Heat-bath dynamics of sequences of 5 letters with forbidden neighbours

Each site of an infinite chain holds one of a, b, c, d, e. There may be no string ae, bd, cc, db, de, ea or ed. All allowed configurations have equal weight. At rate 1 each site is redrawn given all the others. Bound the generator's gap Δ in equilibrium.

All bounds are rounded outwards (lower ones down, upper ones up). The percentage width comes from the printed bounds, as does the percentage after “at least”, which is rounded down.

Minus the generator is H = Σhᵢ, with projectors hᵢ = 1 − (conditional average over site i). In each context, with a dot for that site, the odds of a:b:c:d:e are
1:1:1:1:0 in a·a
1:1:1:0:0 in a·b b·a
1:1:0:1:0 in a·c c·a
1:0:1:1:0 in a·d d·a d·d
0:1:1:0:0 in a·e e·a
1:1:1:0:1 in b·b
1:1:0:0:1 in b·c c·b
1:0:1:0:0 in b·d d·b
0:1:1:0:1 in b·e e·b e·e
1:1:0:1:1 in c·c
1:0:0:1:0 in c·d d·c
0:1:0:0:1 in c·e e·c
Elsewhere its value is forced.
The moves connect all fillings of 2 or more sites, so only constants are invariant.

Path coupling gives Δ ≥ κ if a one-site difference between two copies always heals faster, by κ, than it spreads. The same update rule extends to forbidden configurations, so the copies may pass through those. The difference heals at rate 1, and spreads at the total variation by which it shifts a neighbour's law. When the site beyond is a, b, c, d, e, that is:
difference | either side | worst total
a/b | 1/4, 1/4, 1/3, 1/3, 1/3 | 2/3
a/c | 1/4, 1/3, 1/4, 1/3, 1/2 | 1
a/d | 1/4, 1/3, 1/3, 0, 1/2 | 1
a/e | 1/2, 1/3, 2/3, 2/3, 1/3 | 4/3
b/c | 1/3, 1/4, 1/4, 1/2, 1/3 | 1
b/d | 1/3, 1/2, 2/3, 1/3, 2/3 | 4/3
b/e | 1/3, 1/4, 1/3, 1/2, 0 | 1
c/d | 1/3, 2/3, 1/2, 1/3, 1 | 2
c/e | 2/3, 1/3, 1/2, 1, 1/3 | 2
d/e | 2/3, 2/3, 1, 2/3, 2/3 | 2
So κ = 1 − 2 = −1, which fails.

H² is H plus anticommutators, and only nearby ones can be negative. They obey {hᵢ,hⱼ} ≥ −c(hᵢ + hⱼ), with c the largest canonical correlation below 1 between the two sites, given the rest. The leading cases, one for each nonzero value:
context | joint weights | c²
a··a | [[1,1,1,1,0], [1,1,1,0,0], [1,1,0,1,0], [1,0,1,1,0], [0,0,0,0,0]] | (144x − 1)(9x − 1)² = 0, x = 1/9
a··b | [[1,1,1,0,0], [1,1,1,0,1], [1,1,0,0,1], [1,0,1,0,0], [0,0,0,0,0]] | (4x − 1)(1296x² − 81x + 1) = 0, x = 1/4
a··d | [[1,0,1,1,0], [1,0,1,0,0], [1,0,0,1,0], [1,0,1,1,0], [0,0,0,0,0]] | (36x − 1)(6x − 1) = 0, x = 1/6
a··e | [[0,1,1,0,0], [0,1,1,0,1], [0,1,0,0,1], [0,0,1,0,0], [0,0,0,0,0]] | 36x² − 17x + 1 = 0, x = (17 + √145)/72
c··c | [[1,1,0,1,0], [1,1,0,0,1], [0,0,0,0,0], [1,0,0,1,0], [0,1,0,0,1]] | (36x − 1)(36x² − 21x + 1) = 0, x = (7 + √33)/24
c··d | [[1,0,1,1,0], [1,0,1,0,0], [0,0,0,0,0], [1,0,1,1,0], [0,0,1,0,0]] | 72x² − 19x + 1 = 0, x = (19 + √73)/144
d··e | [[0,1,1,0,0], [0,0,0,0,0], [0,1,0,0,1], [0,0,1,0,0], [0,0,0,0,0]] | 16x² − 12x + 1 = 0, x = (3 + √5)/8
So c ≤ 0.81: H² ≥ (1 − 2c)H has coefficient −0.62 and fails.

The transfer matrix on a, b, c, d, e is [[1,1,1,1,0], [1,1,1,0,1], [1,1,0,1,1], [1,0,1,1,0], [0,1,1,0,1]]. From (x² − x − 1)(x³ − 3x² − 3x + 2) = 0 its top eigenvalue is 3.669, with eigenvector (1, 1, 0.9416, 0.7275, 0.7275). Unrounded, these give P(a) = 0.2535, P(b) = 0.2535, P(c) = 0.2248, P(d) = 0.1341, P(e) = 0.1341.

Upper bounds. A test function Σₓe^(ikx)uₓ gives Δ ≤ f/S, its Dirichlet form over its variance, per site. Below, [w] is 1 where the string w occurs and 0 elsewhere. For u = [c] at k = π, f sums probability × rate × |change|² over one direction of each move that contributes: a(c→a)a 0.0188293 × 1/4 × 1; a(c→a)b 0.0188293 × 1/3 × 1; a(c→a)d 0.0136974 × 1/3 × 1; a(c→b)a 0.0188293 × 1/4 × 1; a(c→b)b 0.0188293 × 1/3 × 1; a(c→b)e 0.0136974 × 1/2 × 1; a(d→c)a 0.0188293 × 1/4 × 1; a(d→c)d 0.0136974 × 1/3 × 1; b(c→a)a 0.0188293 × 1/3 × 1; b(c→a)b 0.0188293 × 1/4 × 1; b(c→a)d 0.0136974 × 1/2 × 1; b(c→b)a 0.0188293 × 1/3 × 1; b(c→b)b 0.0188293 × 1/4 × 1; b(c→b)e 0.0136974 × 1/3 × 1; b(e→c)b 0.0188293 × 1/4 × 1; b(e→c)e 0.0136974 × 1/3 × 1; d(c→a)a 0.0136974 × 1/3 × 1; d(c→a)b 0.0136974 × 1/2 × 1; d(c→a)d 0.00996423 × 1/3 × 1; d(d→c)a 0.0136974 × 1/3 × 1; d(d→c)d 0.00996423 × 1/3 × 1; e(c→b)a 0.0136974 × 1/2 × 1; e(c→b)b 0.0136974 × 1/3 × 1; e(c→b)e 0.00996423 × 1/3 × 1; e(e→c)b 0.0136974 × 1/3 × 1; e(e→c)e 0.00996423 × 1/3 × 1. S is the Fourier sum of the covariances at all distances, and both come from unrounded values. The best few distinct bounds from each length of string, with k the best multiple of π/2 or π/3 for each u:
u | mean | covariance at distance 0, 1, … | k | S | f | Δ ≤
[c] | 0.225 | 0.174, −0.0505, 0.0163 | π | 0.32239 | 0.13056 | 0.405
[a] − [e] | 0.119 | 0.373, 0.0914, 0.0362 | 0 | 0.680 | 0.294 | 0.433
[c] − [d] | 0.0906 | 0.351, −0.0663, 0.0369 | π | 0.576 | 0.253 | 0.440
[d] − [e] | 0 | 0.268, 0.0731, 0.0399 | 0 | 0.5532 | 0.1845 | 0.334
[cd] | 0.0473 | 0.0451, −0.00224, 0.00128 | π | 0.0531 | 0.0534 | 1.01
[dd] | 0.0366 | 0.0352, 0.00863, 0.00138 | 0 | 0.05806 | 0.05773 | 0.995
Optimizing u on 2, 3, 4 sites (13, 48, 176 parameters, 0.1 s) gives Δ ≤ 0.236, 0.224, 0.223 at k = 0.

Lower bounds. Let εₘ be the least nonzero level of m consecutive terms with the worst fixed boundary. Terms more than 1 apart commute, so their products are ≥ 0, and ‖h‖ ≤ 1. Squaring the block and adding its translates, as Knabe did, then gives Δ ≥ (mεₘ − 1)/(m − 1). Gosset and Mozgunov's weights j(m + 1 − j) on the terms give (25/21)(ε₄ − 1/5) at m = 4. A semidefinite program also finds a γ for which H² − γH splits into positive m-term pieces and positive distant products, so Δ ≥ γ.
m | largest matrix | εₘ ≥ | that boundary | Knabe | Gosset–Mozgunov | unknowns in the program | γ | seconds
2 | 13 | 0.1909 | d…e | none | none | 62 | fails (≈ −0.056) | 0.08
3 | 47 | 0.2749 | d…e | none | none | 1109 | 0.195 | 1
4 | 170 | 0.2581 | c…c | 0.0108 | 0.0691 | – | not run | 0.3

So 0.195 ≤ Δ ≤ 0.223, a width of 13% of the upper bound. The level ε₄ exceeds Δ by at least 15%.